Delsarte–Yudin bounds for 35 particles on the sphere S² with the harmonic contact repulsion max(0, 1 − r/1.1)²

N = 35 classical particles lie on the unit sphere in ℝ³, and r is the chord between two. The energy E sums max(0, 1 − r/1.1)² over all 595 pairs, and E₀ is its minimum. Particles may coincide.

Bounds are rounded outwards (lower ones down, upper ones up). Gaps and the slack on the trial come from the printed bounds, and shares of the slack are rounded so that they add up.

Write max(0, 1 − r/1.1)² as f(t), with t = x·y = 1 − r²/2. The zonal polynomials of S² are P₁ = t, P₂ = (3t² − 1)/2, P₃ = (5t³ − 3t)/2, P₄ = (35t⁴ − 30t² + 3)/8, P₅ = (63t⁵ − 70t³ + 15t)/8, … By the addition theorem, each structure factor S_k = 1 + (2/35) Σ_pairs P_k(t) is a sum of squares. For h = Σ c_k P_k,
E = 612.5 c₀ − 17.5 h(1) + Σ_pairs (f − h) + 17.5 Σ_(k≥1) c_k S_k,
so E₀ ≥ 612.5 c₀ − 17.5 h(1) if h ≤ f and c₁, c₂, … ≥ 0. Numerically f = 0.0504 + 0.133 P₁ + 0.170 P₂ + 0.159 P₃ + 0.118 P₄ + 0.0720 P₅ + 0.0403 P₆ + 0.0267 P₇ + 0.0239 P₈ + … No coefficient with 1 ≤ k ≤ 20 is below −10⁻⁵.

Linear programs find h, and interval arithmetic proves h ≤ f. The dual optimum (uncertified) gives a particle w partners at each contact point t, and its first negative S_k shows the least degree worth trying next. Up to degree 2 nothing beats h = 0 noticeably.
degree | t (w) with w ≥ 0.01 | f(t) | lower bound | next S_k ≤ −0.002 (k ≤ 30) | seconds
3 | −0.592 (16.9), 0.527 (17.1) | 0, 0.013 | 4.0 | S₄ = −11 | 0.04
4 | −1 (3.7), −0.316 (17.3), 0.633 (13) | 0, 0, 0.049 | 11.10 | S₅ = −12 | 0.05
5 | −0.784 (9.3), −0.041 (14.9), 0.71 (9.7) | 0, 0, 0.095 | 16.16 | S₆ = −8.4 | 0.06
7 | −1 (1.6), −0.688 (8.6), −0.1 (11.1), 0.477 (8.3), 0.827 (4.4) | 0, 0, 0, 0.005, 0.216 | 17.389 | S₉ = −7.1 | 0.06
9 | −0.928 (3.3), −0.595 (8.2), −0.049 (10.2), 0.477 (7.7), 0.82 (4.7) | 0, 0, 0, 0.005, 0.207 | 17.445 | S₁₀ = −4.4 | 0.08
12 | −1 (0.94), −0.828 (4.5), −0.499 (7.2), −0.017 (9.1), 0.467 (7.3), 0.814 (4.9) | 0, 0, 0, 0, 0.004, 0.198 | 17.493 | S₁₃ = −1.5 | 0.07
30 | −1 (0.6), …, 0.074 (3.4), 0.465 (6.3), 0.58 (1.6), 0.83 (4.2) | 0, …, 0, 0.004, 0.028, 0.221 | 17.583 | – | 0.1

The best of 300 descents has, numerically, the point group C1, 35 inequivalent sites and the Delaunay coordinations 5 (×14), 6 (×19), 7 (×2), with t from −0.99 to 0.866. Its S_k start 0.00074, 0.0012, 0.00060, 0.0028, 0.0089, 0.056, 0.18, 0.94. Its verified energy gives 17.583 ≤ E₀ ≤ 17.804. Random positions average 30.00, so the correlation energy (the amount that the upper bound saves) is 12.20. Relative to the correlation energy, the gap is 113% at degree 3, 55% at 4, 13% at 5, 3.4% at 7, 2.9% at 9, 2.5% at 12 and 1.8% at 30.

A short certificate is exactly
h = 0.045727 + 0.12069 P₁ + 0.15276 P₂ + 0.13706 P₃ + 0.09132 P₄ + 0.0431 P₅ + 0.01173 P₆ + 0.00045 P₇ + 0.0008 P₉,
with h ≤ f proved on 31 subintervals. It has h(1) = 0.603637 against f(1) = 1, so E₀ ≥ 17.444. Its slack on the trial is 0.360. From unrounded values, the S_k supply 9.3% of that, including S₆ (3.2%). The table shares out the rest, assigning the trial's pairs to the nearest local minimum of f − h.
t | P₁, P₂, P₃, P₄, P₅, P₆, P₇, P₉ | f | h | pairs | share of slack
−0.928 | −0.928, 0.792, −0.606, 0.39, −0.167, −0.041, 0.214, 0.399 | 0 | −0.000003 | 69 | 2.5%
−0.595 | −0.595, 0.031, 0.366, −0.404, 0.14, 0.184, −0.323, 0.063 | 0 | −0.000004 | 132 | 4.4%
−0.049 | −0.049, −0.496, 0.073, 0.366, −0.091, −0.297, 0.105, −0.116 | 0 | −0.000002 | 173 | 20.9%
0.477 | 0.477, −0.159, −0.444, −0.252, 0.139, 0.332, 0.174, −0.276 | 0.004933 | 0.004930 | 126 | 39.0%
0.82 | 0.82, 0.509, 0.148, −0.168, −0.367, −0.412, −0.312, 0.092 | 0.206612 | 0.206611 | 95 | 23.9%

The same h gives E₀ ≥ 0.0228635N² − 0.3018185N for every N.
N | lower | upper
33 | 14.938 | 15.262
34 | 16.168 | 16.518
35 | 17.444 | 17.804
36 | 18.765 | 19.117
37 | 20.132 | 20.474